Grand potential of free fermions on a three-dimensional net with coordination 2, 4 and 6 at T = 1

The infinite net has sites A to E in each cell (r₁,r₂,r₃). The bonds are A–A(1,0,0), A–B, A–B(1,0,0), A–B(0,−1,0), A–E(0,0,−1), B–B(1,0,0), B–C, C–D, D–D(1,0,0), D–E, E–E(1,0,0) and their translates, where a bare letter means cell 0. Spinless fermions hop with the one-particle matrix h, whose elements are −1 on every bond, with site energies 0 on A, B, C, E and 2 on D measured from the chemical potential. With Boltzmann's constant 1, bound W = 1/5 − T ln 2 − Ω, where Ω is the grand potential per site.

Bounds are rounded outwards (lower ones down, upper ones up), and the gaps between them come from the printed numbers.

Over h's eigenvalues ε, Ω = ⟨ε⟩/2 − T⟨ln 2cosh(ε/2T)⟩. So W is the mean of g(x) = ln cosh((1/2)√x) over the spectrum of x = h². As a sum of T ln(1 + x/ν²) over Matsubara frequencies ν, g has derivatives of alternating sign. The largest absolute row sum of h is 6, so x ≤ 36.

Summing the squares in a row of hᵏ gives the diagonal of h²ᵏ.
At A, h²: 6×1² = 6; h⁴: 6² + 8×2² + 12×1² = 80; h⁶: 2×15² + 3×13² + 11² + 6² + 2×4² + 18×3² + 10×2² + 16×1² = 1364.
At B, h²: 6×1² = 6; h⁴: 6² + 6×2² + 14×1² = 74; h⁶: 2×14² + 3×13² + 7² + 6² + 2×4² + 20×3² + 6×2² + 18×1² = 1238.
At C, h²: 2×1² = 2; h⁴: 2×2² + 8×1² = 16; h⁶: 9² + 7² + 2×4² + 12×2² + 14×1² = 224; h⁸: 30² + 2×22² + 3×16² + 4×14² + 4×6² + 3×4² + 26×3² + 6×2² + 18×1² = 3888.
At D, h²: 2² + 4×1² = 8; h⁴: 8² + 2×4² + 4×2² + 6×1² = 118; h⁶: 28² + 2×20² + 13² + 9² + 4×6² + 2×4² + 4×3² + 4×2² + 10×1² = 2072.
At E, h²: 4×1² = 4; h⁴: 4² + 5×2² + 6×1² = 42; h⁶: 13² + 11² + 2×9² + 2×6² + 10×3² + 4×2² + 12×1² = 642.

For k = 0, 1, …, the moments mₖ = ⟨xᵏ⟩ begin 1, 26/5, 66, 1108, 21106, 2156746/5, 9225372, 203867322. The means of (36 − x)xᵏ begin 154/5, 606/5, 1268, 18782, 1642334/5, 31515996/5.

A Gauss, Radau or Lobatto rule replaces the spectrum by a few weighted nodes with the same moments up to order K, fixing none, one or both ends of x's range as nodes. The others are the roots of a polynomial that is orthogonal under the weight which vanishes at those ends. The rule integrates a Hermite interpolant of g, whose remainder has one sign, so rules with a node at 0 give lower bounds and the others upper bounds.
K = 1: Lobatto gives (77/90) g(0) + (13/90) g(36), so W ≥ 0.333.
   Gauss gives g(26/5), so W ≤ 0.545.
K = 2: Radau gives (487/825) g(0) + (338/825) g(165/13), so W ≥ 0.457.
   Radau gives 0.96055 g(303/77) + 0.039449 g(36) ≈ 0.411 + 0.091, so W ≤ 0.502.
K = 3: Lobatto gives 0.5338 g(0) + 0.4536 g(3170/303) + 0.01261 g(36) ≈ 0 + 0.4367 + 0.0291, so W ≥ 0.465.
   Gauss, from the roots of 487x² − 9560x + 17570, gives 0.7973 g(2.052) + 0.20273 g(17.578) ≈ 0.189 + 0.288, so W ≤ 0.477.
K = 4: Radau, from the roots of 1757x² − 45779x + 206665, gives 0.4092 g(0) + 0.46830 g(5.8099) + 0.12246 g(20.245) ≈ 0 + 0.28005 + 0.19197, so W ≥ 0.4720.
   Radau, from the roots of 152281x² − 2655025x + 4178465, gives 0.75822 g(1.7493) + 0.2378 g(15.69) + 0.003991 g(36) ≈ 0.1550 + 0.3106 + 0.0092, so W ≤ 0.4748.
K = 5: Lobatto, from the roots of x² − 23.9241566x + 95.3286350, gives 0.3801 g(0) + 0.4717965 g(5.051023) + 0.14678637 g(18.873133) + 0.0012952 g(36) ≈ 0 + 0.2505367 + 0.2189921 + 0.0029910, so W ≥ 0.47251.
   Gauss, from the roots of 2114405x³ − 69403151x² + 529652305x − 516344760, gives 0.643849 g(1.13896) + 0.275272 g(9.79472) + 0.08088 g(21.89) ≈ 0.087619 + 0.251731 + 0.133892, so W ≤ 0.47325.

Gaps are relative to the last row's midpoint, W ≈ 0.473, and K = 9 is skipped.
K | W ≥ | W ≤ | gap/W
6 | 0.47290 | 0.47311 | 0.044%
7 | 0.472944 | 0.473004 | 0.013%
8 | 0.472973 | 0.472992 | 0.0040%
10 | 0.4729798 | 0.4729813 | 0.00032%
11 | 0.47298012 | 0.47298056 | 9.3×10⁻⁵%
These rules and 14 exact moments took 0.6 s. The high-temperature series begins 13/20 − 11/32 + 277/720 − 179401/322560 ≈ 0.1348, with growing terms from the second on. At K = 8, knowing only x ≤ 72 gives W ≤ 0.472998, and having no ceiling W ≤ 0.473004, which multiply the gap by 1.3 and 1.6.

Now reverse the hopping's sign on the E–E(1,0,0) bonds.
At A, h²: 6×1² = 6; h⁴: 6² + 6×2² + 12×1² = 72; h⁶: 5×13² + 7² + 6² + 2×4² + 14×3² + 10×2² + 20×1² = 1148.
At B, h²: 6×1² = 6; h⁴: 6² + 6×2² + 14×1² = 74; h⁶: 2×14² + 3×13² + 7² + 6² + 2×4² + 14×3² + 6×2² + 24×1² = 1190.
At C, h²: 2×1² = 2; h⁴: 2×2² + 8×1² = 16; h⁶: 9² + 7² + 2×4² + 10×2² + 14×1² = 216.
At D, h²: 2² + 4×1² = 8; h⁴: 8² + 2×4² + 2×2² + 6×1² = 110; h⁶: 28² + 2×18² + 2×9² + 2×6² + 2×4² + 6×2² + 14×1² = 1736.
At E, h²: 4×1² = 4; h⁴: 4² + 2² + 6×1² = 26; h⁶: 9² + 7² + 2×5² + 4×2² + 22×1² = 218.
The moments become 1, 26/5, 298/5, 4508/5, 78874/5, 1507346/5, …, first differing at m₂. With the same K for both models, it takes K = 4 to prove that this lowers Ω, by W ≥ 0.4814 against the old bound, W ≤ 0.4748.